Ranking eight arrangements of BH₃⁶⁺ at R = 1.25 bohr

Two electrons (three for doublets and quartets) move in the continuum around fixed charges Z = 5, 1, 1 and 1. In atomic units Ĥ is the sum of h = −∇²/2 − ΣZ/r for each electron and the Coulomb energies among the electrons and among the centres. With R = 1.25, the shapes are:
(a) H(1), B, H(2) and H(3) lie on a line in that order, with spacing R (C∞v)
(b) B, H(1), H(2) and H(3) lie on a line in that order, with spacing R (C∞v)
(c) H(1), B, H(2) and H(3) lie on a line in that order, with spacings R, 2R/3 and R (C∞v)
(d) B, H(1), H(2) and H(3) lie on a line in that order, with spacings R, 2R/3 and R (C∞v)
(e) H(1), B, H(2) and H(3) lie on a line in that order, with spacings R, 3R/2 and R (C∞v)
(f) B, H(1), H(2) and H(3) lie on a line in that order, with spacings R, 3R/2 and R (C∞v)
(g) H(1), B, H(2) and H(3) lie on a line in that order, with spacings R, 2R and R (C∞v)
(h) B, H(1), H(2) and H(3) lie on a line in that order, with spacings R, 2R and R (C∞v)
How are their lowest singlets, triplets, doublets and quartets ordered?

Bounds are rounded outwards (lower ones down, upper ones up). Widths come from the printed bounds.

Each shape's own Coulomb energy, and certified bounds on its lowest one-electron levels, are:

shape | centres' energy | lower bounds on the levels of h
(a) | 1/1.25 + 2·5/1.25 + 1/2.5 + 5/2.5 + 1/3.75 ≈ 11.467 | 1σ −14.511, 2σ −5.541, 3σ −5.119
(b) | 2·1/1.25 + 5/1.25 + 1/2.5 + 5/2.5 + 5/3.75 ≈ 9.333 | 1σ −13.972, 2σ −5.336, 1π −4.502
(c) | 5/0.8333 + 1/1.25 + 5/1.25 + 1/2.0833 + 5/2.0833 + 1/3.3333 ≈ 13.980 | 1σ −14.988, 2σ −6.072, 3σ −5.297
(d) | 1/0.8333 + 1/1.25 + 5/1.25 + 1/2.0833 + 5/2.0833 + 5/3.3333 ≈ 10.380 | 1σ −14.087, 2σ −5.623, 1π −4.614
(e) | 1/1.25 + 5/1.25 + 5/1.875 + 1/3.125 + 5/3.125 + 1/4.375 ≈ 9.615 | 1σ −14.169, 2σ −5.084, 3σ −4.782
(f) | 1/1.25 + 5/1.25 + 1/1.875 + 1/3.125 + 5/3.125 + 5/4.375 ≈ 8.396 | 1σ −13.922, 2σ −5.116, 1π −4.384
(g) | 1/1.25 + 5/1.25 + 5/2.5 + 1/3.75 + 5/3.75 + 1/5 = 8.6 | 1σ −13.969, 2σ −4.938, 3σ −4.468
(h) | 1/1.25 + 5/1.25 + 1/2.5 + 1/3.75 + 5/3.75 + 5/5 = 7.8 | 1σ −13.773, 2σ −4.968, 1π −4.300

The electrons' repulsion is positive, so filling those levels gives a lower bound, called bare. Bazley's bound restores part of the repulsion, by the Cauchy–Schwarz inequality 1/r₁₂ ≥ (Q r₁₂ Q)⁻¹ on a set Q of orbital pairs. Correlated Gaussians give the upper bound. If that lies below Bazley's bound ρ on the next level of the same symmetry (or a later one, if several are treated together), their residual, weighted by the inverse kinetic energy, gives a third lower bound (Temple and Lehmann). The lowest singlet has no node and so is totally symmetric, while for other spins the lower bounds are taken over every symmetry and Gaussians are tried in the likeliest. The leading configurations' weights are uncertified. Energies below include the centres' own, unrounded. Each enclosure's width is divided by the difference between the table's highest and lowest upper bounds, and braces group overlapping enclosures.

singlet | lowest found | bare | Bazley | best enclosure | width
(a) | ¹Σ⁺ (1σ)² 98% | −17.556 | −14.794 | [−14.5665246, −14.5665047] | 0.00053%
(b) | ¹Σ⁺ (1σ)² 98% | −18.611 | −15.848 | [−15.6394306, −15.6394176] | 0.00035%
(c) | ¹Σ⁺ (1σ)² 98% | −15.996 | −13.268 | [−13.0230802, −13.0230488] | 0.00084%
(d) | ¹Σ⁺ (1σ)² 98% | −17.794 | −15.034 | [−14.8213275, −14.8213137] | 0.00037%
(e) | ¹Σ⁺ (1σ)² 98% | −18.723 | −15.951 | [−15.7238997, −15.7238860] | 0.00037%
(f) | ¹Σ⁺ (1σ)² 98% | −19.448 | −16.663 | [−16.3389533, −16.3389424] | 0.00029%
(g) | ¹Σ⁺ (1σ)² 98% | −19.338 | −16.569 | [−16.3666481, −16.3666342] | 0.00037%
(h) | ¹Σ⁺ (1σ)² 98% | −19.746 | −16.975 | [−16.7705981, −16.7705859] | 0.00033%

So (h) < (g) < (f) < (e) < (b) < (d) < (a) < (c), with (h) the lowest of these by at least 0.4039378. Of 28 comparisons with the upper bounds, the bare bounds settle 3, Bazley's 26 and the best 28. Without the centres' energy the order is (c) < (a) < (e) < (d) < (b) < (g) < (f) < (h).

triplet | lowest found | bare | Bazley | best enclosure | width
(a) | ³Σ⁺ 1σ 2σ 95% | −8.586 | −7.579 | [−7.56202, −7.55981] | 0.055%
(b) | ³Σ⁺ 1σ 2σ 96% | −9.975 | −9.061 | [−9.053578, −9.053174] | 0.010%
(c) | ³Σ⁺ 1σ 2σ 98% | −7.080 | −5.973 | [−5.95796, −5.95686] | 0.027%
(d) | ³Σ⁺ 1σ 2σ 96% | −9.330 | −8.457 | [−8.447363, −8.447066] | 0.0074%
(e) | ³Σ⁺ 1σ 2σ 97% | −9.638 | −8.612 | [−8.5851, −8.5831] | 0.050%
(f) | ³Σ⁺ 1σ 2σ 97% | −10.642 | −9.691 | [−9.601806, −9.601357] | 0.011%
(g) | ³Σ⁺ 1σ 2σ 96% | −10.307 | −9.299 | [−9.290636, −9.289643] | 0.025%
(h) | ³Σ⁺ 1σ 2σ 97% | −10.941 | −9.977 | [−9.966794, −9.966418] | 0.0094%

So (h) < (f) < (g) < (b) < (e) < (d) < (a) < (c), with (h) the lowest of these by at least 0.364612. Of 28 comparisons with the upper bounds, the bare bounds settle 14, Bazley's 28 and the best 28. Without the centres' energy the order is (c) < (a) < (d) < (b) < (e) < (f) < (g) < (h).

doublet | lowest found | bare | Bazley | best enclosure | width
(a) | ²Σ⁺ | −23.097 | −18.419 | [−18.333, −18.175] | 5.3%
(b) | ²Σ⁺ | −23.947 | −19.455 | [−19.2604, −19.2354] | 0.85%
(c) | ²Σ⁺ | −22.068 | −17.180 | [−17.027, −16.906] | 4.1%
(e) | ²Σ⁺ | −23.807 | −19.126 | [−18.979, −18.880] | 3.3%
(h) | ²Σ⁺ | −24.714 | −20.085 | [−19.8924, −19.8637] | 0.97%

No doublet was sought for (d), (f) or (g). For the others (h) < (b) < (e) < (a) < (c), with (h) the lowest of these by at least 0.6033. Of 10 comparisons with the upper bounds, the bare bounds settle 0, Bazley's 10 and the best 10. Without the centres' energy the order is (c) < (a) < {(e), (b)} < (h).

quartet | lowest found | bare | Bazley | best enclosure | width
(a) | ⁴Σ⁺ | −13.705 | −11.207 | [−11.207, −11.1771] | 1.0%
(b) | ⁴Π | −14.477 | −11.864 | [−11.864, −11.836] | 0.98%
(c) | ⁴Σ⁺ | −12.377 | −9.706 | [−9.706, −9.6778] | 0.99%
(e) | ⁴Σ⁺ | −14.420 | −12.029 | [−12.029, −11.9882] | 1.4%
(h) | ⁴Π | −15.241 | −12.555 | [−12.555, −12.527] | 0.98%

No quartet was sought for (d), (f) or (g). For the others (h) < (e) < (b) < (a) < (c), with (h) the lowest of these by at least 0.498. Of 10 comparisons with the upper bounds, the bare bounds settle 1, Bazley's 10 and the best 10. Without the centres' energy the order is (c) < (a) < (e) < (b) < (h).